Ground state of a quantum tree with eight Dirichlet ends

The wires are AC, AD, JK, JL, JM, KO of length 1; AB, EF, FH, MN, KO, LO, LO of length 2; BE, FG, FI, HJ, BO, EO, HO, MO of length 4. On each, the Hamiltonian is −d²/dx². At an end marked O, ψ = 0. At the vertices A to N, ψ is continuous and its outgoing slopes add up to zero. Bound the lowest level λ₁.

Bounds are rounded outwards (lower ones down, upper ones up), and the tabulated energies are rounded up. Gaps come from the printed bounds.

The total length is 52, and cutting AB, AC, AD, FG, FI or MN would isolate a part from O, so rearrangement onto an interval with one free end gives λ₁ ≥ π²/10816 ≥ 0.000912.

The torsion function w solves −w″ = 1. Its vertex values, named after the vertices, obey Σ(own − neighbour's)/ℓ = Σℓ/2, summed over a vertex's wires, of lengths ℓ:

5A − B − 2C − 2D = 4
−2A + 4B − E = 20
−2A + 2C = 1
−2A + 2D = 1
−B + 4E − 2F = 20
−2E + 6F − G − 2H − I = 24
−F + G = 8
−2F + 4H − J = 20
−F + I = 8
−H + 13J − 4K − 4L − 4M = 14
−2J + 5K = 4
−2J + 4L = 5
−4J + 7M − 2N = 14
−M + N = 2

So (A, B, C, D, E, F, G, H, I, J, K, L, M, N) = (9778, 8266, 9904, 9904, 8468, 10283, 12299, 7058, 12299, 2626, 1252, 1628, 3008, 3512)/252.

wire | ℓ | w, with x from the first end | maximum | ∫w | ∫w²
AB | 2 | 4889/126 − 2x − x²/2 | 38.80 at A | 72.270 | 2617.5
AC | 1 | 4889/126 + x − x²/2 | 39.30 at C | 39.135 | 1531.6
AD | 1 | 4889/126 + x − x²/2 | 39.30 at D | 39.135 | 1531.6
BE | 4 | 4133/126 + 1109x/504 − x²/2 | 35.22 at x = 1109/504 | 967/7 | 4772.5
EF | 2 | 2117/63 + 773x/168 − x²/2 | 1469/36 at F | 75.075 | 2826.8
FG | 4 | 1469/36 + 4x − x²/2 | 1757/36 at G | 1661/9 | 8537.9
FH | 2 | 1469/36 − 907x/168 − x²/2 | 1469/36 at F | 69.480 | 2441.1
FI | 4 | 1469/36 + 4x − x²/2 | 1757/36 at I | 1661/9 | 8537.9
HJ | 4 | 3529/126 − 151x/63 − x²/2 | 28.01 at H | 1726/21 | 1793.3
JK | 1 | 1313/126 − 104x/21 − x²/2 | 10.42 at J | 70/9 | 63.0
JL | 1 | 1313/126 − 218x/63 − x²/2 | 10.42 at J | 179/21 | 74.0
JM | 1 | 1313/126 + 127x/63 − x²/2 | 11.94 at M | 473/42 | 127.0
MN | 2 | 752/63 + 2x − x²/2 | 13.94 at N | 26.540 | 352.9
BO | 4 | 4133/126 − 3125x/504 − x²/2 | 32.80 at B | 70.937 | 1618.1
EO | 4 | 2117/63 − 1613x/252 − x²/2 | 33.60 at E | 72.540 | 1693.3
HO | 4 | 3529/126 − 2521x/504 − x²/2 | 28.01 at H | 61.349 | 1203.8
KO | 2 | 313/63 − 187x/126 − x²/2 | 4.968 at K | 5.635 | 20.0
KO | 1 | 313/63 − 563x/126 − x²/2 | 4.968 at K | 2.567 | 8.7
LO | 2 | 407/63 − 281x/126 − x²/2 | 6.460 at L | 7.127 | 32.4
LO | 2 | 407/63 − 281x/126 − x²/2 | 6.460 at L | 7.127 | 32.4
MO | 4 | 752/63 − 62x/63 − x²/2 | 11.94 at M | 29.206 | 262.2

For a positive function, the least value of −w″/w is a lower bound (Barta), so λ₁ ≥ 1/max w ≥ 0.02048. As a trial state, w gives λ₁ ≤ ∫w/∫w² ≈ 1195.13/40078.0, at most 0.02983.

Grounding one more vertex (ψ = 0 there) gives a lowest level of at most λ₂. The new torsion function peaks at 43.33 for A, 40.43 for B, 44.28 for C, 44.28 for D, 26.09 for E, 387/14 for F, 34.35 for G, 337/10 for H, 34.35 for I, 46 for J, 48.08 for K, 47.92 for L, 47.38 for M and 48.17 for N. With E grounded it has A = 22, B = 16, C = 45/2, D = 45/2, F = 3183/176, G = 4591/176, H = 1423/88, I = 4591/176, J = 749/88, K = 185/44, L = 969/176, M = 229/22, N = 273/22 and peaks at G and at I, so Barta gives λ₂ ≥ 0.0383.

The energy of w is 1195.13/40078.0 ≈ 0.0298201, and its variance is 52/40078.0 − 0.0298201² ≈ 0.00040823. Temple's bound is 0.0298201 − 0.00040823/(0.0383 − 0.0298201), which leaves nothing. Each further step solves −v″ = w and replaces w by v. The table gives its energy and variance, and Temple's bound both with λ₂ ≥ 0.0383 and with λ₂ ≥ 0.0562, which an exact count of levels proves.

step | upper | variance | lower, with 0.0383 | with 0.0562 | smaller gap/upper | time so far
1 | 0.02983 | 0.00040823 | no bound | 0.01434 | 52% | <1 ms
2 | 0.027955 | 8.37×10⁻⁶ | 0.02714 | 0.02765 | 1.1% | 4 ms
3 | 0.0278736 | 4.35×10⁻⁷ | 0.027831 | 0.027858 | 0.056% | 8 ms
4 | 0.027867751 | 4.12×10⁻⁸ | 0.0278638 | 0.0278662 | 0.0056% | 10 ms